Moments of a positive wave function for a sextic potential in three dimensions

(a) A particle in three dimensions has H = −∇² + V with V = r⁶/4 + 2r⁴ + 6r² (ħ²/2m = 1). E₀ is its lowest energy. Enclose E₀ by the method of Handy and Bessis, with no trial state.
(b) E₀ is its lowest energy with angular momentum ℓ = 1. The rest is as in (a).
(c) E₀ is its lowest energy with angular momentum ℓ = 2. The rest is as in (a).

Bounds are rounded outwards (lower ones down, upper ones up). Gaps and percentages come from the rounded numbers as printed.

(a) The ground state has no node, so work among radial states. Here ∇²ψ = ψ″ + 2ψ′/r, with weight r².

The lowest eigenfunction ψ is positive, so μₙ = (r²ⁿ e^(−r⁴/8 − r²), ψ) are moments of a positive measure; set μ₀ = 1. Moving H onto the test function gives Eμₙ = (H(r²ⁿ e^(−r⁴/8 − r²)), ψ), which fixes each next moment.

Eμ₀ = 6μ₀ + 9μ₁/2 gives μ₁ = (2E − 12)/9. Now μ₁ ≥ 0, that is E ≥ 6.

Eμ₁ = −6μ₀ + 14μ₁ + 13μ₂/2 gives μ₂ = (4E² − 80E + 444)/117. By Cauchy–Schwarz, μ₀μ₂ − μ₁² ≥ 0, that is −4E² − 24E + 531 ≥ 0. Its real zeros are near −14.9 and 8.9059. It is negative for E ≥ 8.91, so E₀ < 8.91.

Eμ₂ = −20μ₁ + 22μ₂ + 17μ₃/2 gives μ₃ = (8E³ − 336E² + 5448E − 25776)/1989. By Cauchy–Schwarz, μ₁μ₃ − μ₂² ≥ 0, that is −4E⁴ + 56E³ + 1555E² − 19524E + 41859 ≥ 0. Its real zeros are near −19.7, 2.84, 8.3034 and 22.6. It is negative on [6, 8.3], so E₀ > 8.3.

So 8.30 ≤ E₀ ≤ 8.91, a gap of 7.2% of the zero-point energy. Numerically (uncertified) E₀ ≈ 8.423. On the same scale the lower bounds 6.00 and 8.30 miss it by 29% and 1.5%, and the upper by 5.8%.

(b) Writing ψ = rYf(r), with Y a spherical harmonic, makes f a radial function in 5 dimensions, with ∇²f = f″ + 4f′/r and weight r⁴.

The lowest eigenfunction f is positive, so μₙ = (r²ⁿ e^(−r⁴/8 − r²), f) are moments of a positive measure; set μ₀ = 1. Moving H onto the test function gives Eμₙ = (H(r²ⁿ e^(−r⁴/8 − r²)), f), which fixes each next moment.

Eμ₀ = 10μ₀ + 11μ₁/2 gives μ₁ = (2E − 20)/11. Now μ₁ ≥ 0, that is E ≥ 10.

Eμ₁ = −10μ₀ + 18μ₁ + 15μ₂/2 gives μ₂ = (4E² − 112E + 940)/165. By Cauchy–Schwarz, μ₀μ₂ − μ₁² ≥ 0, that is −4E² − 8E + 1085 ≥ 0. Its real zeros are near −17.5 and 15.5000. It is negative for E ≥ 15.51, so E₀ < 15.51.

Eμ₂ = −28μ₁ + 26μ₂ + 19μ₃/2 gives μ₃ = (8E³ − 432E² + 9384E − 65680)/3135. By Cauchy–Schwarz, μ₁μ₃ − μ₂² ≥ 0, that is −4E⁴ + 104E³ + 1869E² − 49060E + 182225 ≥ 0. Its real zeros are near −22.6, 4.77, 14.3135 and 29.5. It is negative on [10, 14.31], so E₀ > 14.31.

So 14.31 ≤ E₀ ≤ 15.51, a gap of 8.2% of the height above the bottom of the well. Numerically (uncertified) E₀ ≈ 14.636. On the same scale the lower bounds 10.00 and 14.31 miss it by 32% and 2.2%, and the upper by 6.0%.

(c) Writing ψ = r²Yf(r), with Y a spherical harmonic, makes f a radial function in 7 dimensions, with ∇²f = f″ + 6f′/r and weight r⁶.

Eμ₀ = 14μ₀ + 13μ₁/2 gives μ₁ = (2E − 28)/13. Now μ₁ ≥ 0, that is E ≥ 14.

Eμ₁ = −14μ₀ + 22μ₁ + 17μ₂/2 gives μ₂ = (4E² − 144E + 1596)/221. By Cauchy–Schwarz, μ₀μ₂ − μ₁² ≥ 0, that is −4E² + 8E + 1855 ≥ 0. Its real zeros are near −20.6 and 22.558. It is negative for E ≥ 22.6, so E₀ < 22.6.

Eμ₂ = −36μ₁ + 30μ₂ + 21μ₃/2 gives μ₃ = (8E³ − 528E² + 14280E − 130032)/4641. By Cauchy–Schwarz, μ₁μ₃ − μ₂² ≥ 0, that is −4E⁴ + 152E³ + 2079E² − 97860E + 525231 ≥ 0. Its real zeros are near −25.9, 6.71, 20.6002 and 36.6. It is negative on [14, 20.6], so E₀ > 20.6.

So 20.60 ≤ E₀ ≤ 22.60, a gap of 9.4% of the height above the bottom of the well. Numerically (uncertified) E₀ ≈ 21.267. On the same scale the lower bounds 14.00 and 20.60 miss it by 34% and 3.1%, and the upper by 6.3%.